Jaynes–Cummings–Hubbard model on the diamond chain at filling 1

Each site of the infinite diamond chain (each hub A is linked to the next through two B sites, which share a rung) holds any number of photons a, and one two-level atom with lowering operator σ, so that n = a†a + σ†σ counts excitations. An A site (1/3 of all) has 4 side bonds, and a B site has 2 side bonds and 1 rung bond.
H = −Σ_side K_ij − ½ Σ_rung K_ij + Σ u_i, with K_ij = a_i†a_j + h.c. and u = −40(a†σ + σ†a).
Bound e, the lowest energy per site at mean density ⟨n⟩ = 1.

Bounds and percentage ranges are rounded outwards (lower ends down, upper ends up). Gaps and other percentages come from the printed numbers.

Anderson's bound writes H as a sum of overlapping cluster Hamiltonians h, each at least its lowest level. A chemical potential handles the density: replacing u by v = u + 30n shifts e by 30. Each h conserves N = Σ n, so small N can be diagonalized (levels at or near the minimum are rounded down, to certified floors). For the tail of large N, h is bounded by a sum of one-site floors, since ±K_ij ≤ n_i + n_j, and a tangent to the lower polariton, −40√n, gives u ≥ −30 − (40/3)n.
A side bond, from A to B, has h = −K₁₂ + ¼v₁ + 0.4v₂. For N = 0…4 the lowest levels are 0, −4.163, −6.689, −4.04, −0.6. For whole n the floor is (19/6)n − 7.5 ≥ 3n − 7.5 on A and (17/3)n − 12 ≥ 3n − 12 on B, so h ≥ 3N − 19.5, which is at least −4.5 from N = 5 on.
A rung bond has h = −½K₁₂ + 0.2(v₁ + v₂). For N = 0…2 the lowest levels are 0, −2.254, −4.0772. For whole n the floor is (17/6)n − 6 ≥ 2.8n − 6 on each end, so h ≥ 2.8N − 12, which is at least −3.6 from N = 3 on.
So e ≥ −30 + 4/3 × (−6.689) + 1/3 × (−4.0772) ≥ −40.278.

Trial states bound e from above. The best Gutzwiller product of one-site states that was found has n = 1. On-site energy −40 and hopping 0 give e ≤ −40.000. Products of clusters of 2 sites, holding 1/4 of the side bonds and 1/2 of the rung bonds, give −40.023. A pair gas starts from n = 1 everywhere, each site in its lowest state, with energy −40. Exciting a bond to the normalized first-order correction to its two sites costs Δ = 400/17, with matrix element τ = 1.213 and 0.6063 on side and rung bonds. Let ψ be the square root of a distribution that excites disjoint bonds with weight y² each, y = 0.051 and 0.025. As ψ ≥ 0 and no off-diagonal element of H is positive, other hops can be dropped, and a bond that is excited with probability w adds at most w(Δ − 2τ/y). The monomer–dimer recursion gives w ≥ 0.002566 and 0.0006182. With 4/3 and 1/3 bonds per site that adds at most −0.087, so e ≤ −40.087. Matrix-product states of bond dimension 2, 4, 8 and 12 give −40.043, −40.089, −40.095 and −40.095.

In the table, a cluster's bonds first have equal weights within a class, each with its share of its ends. Then each u, n and bond gets its own weight. The chemical potential is optimized for every entry. Sectors up to the listed N (lower for a row's smaller clusters) are certified one by one, on symmetric states, which hold the lowest level by Perron–Frobenius. A star is all the bonds at one site. A star's rim is the bonds among its tips. An asterisk means that the tail's floor is reached, so a higher N could do better. Gaps from the reweighted bounds to −40.095 are relative to T = 0.198, the size of the hopping energy in the matrix-product state.
clusters | sites | N ≤ | states in the largest sector | e ≥ (equal) | e ≥ (reweighted) | gap | seconds
bonds | 2, 2 | 18 | 72 | −40.278 | −40.277 | 92% | 0.2
pairs of adjacent bonds of one class + rung bonds | 3, 3, 2 | 16 | 529 | −40.200 | −40.173* | 39% | 3
triangles | 3 | 8 | 137 | −40.183 | −40.183 | 44% | 0.08
two triangles on one bond | 4 | 10 | 786 | −40.127 | −40.127 | 16% | 0.2
stars | 5, 4 | 26 | 31857 | −40.136 | −40.111* | 8.1% | 30
stars with their rims | 5, 4 | 26 | 82876 | −40.128 | −40.109* | 7.1% | 94

For the stars with their rims, leaving the weights of n, of u or of the bonds unoptimized gives −40.124, −40.128 or −40.116. With all weights free, also making equivalent sites agree on every P(n) up to n = 4 gives −40.107. Thus −40.107 ≤ e ≤ −40.095, and the Gutzwiller bound is too high by 47% to 55% of T.

With the hopping scaled by s, using reweighted two triangles on one bond (the Gutzwiller bound stays at −40):
s | e ≥
1/4 | −40.008
1/2 | −40.031
3/4 | −40.070
5/4 | −40.204
3/2 | −40.303
2 | −40.571
As e is concave in s, the true hopping energy at s = 1 is at least (−40.303 + 40.095)/0.5 = −0.416 and at most (−40.095 + 40.031)/0.5 = −0.128.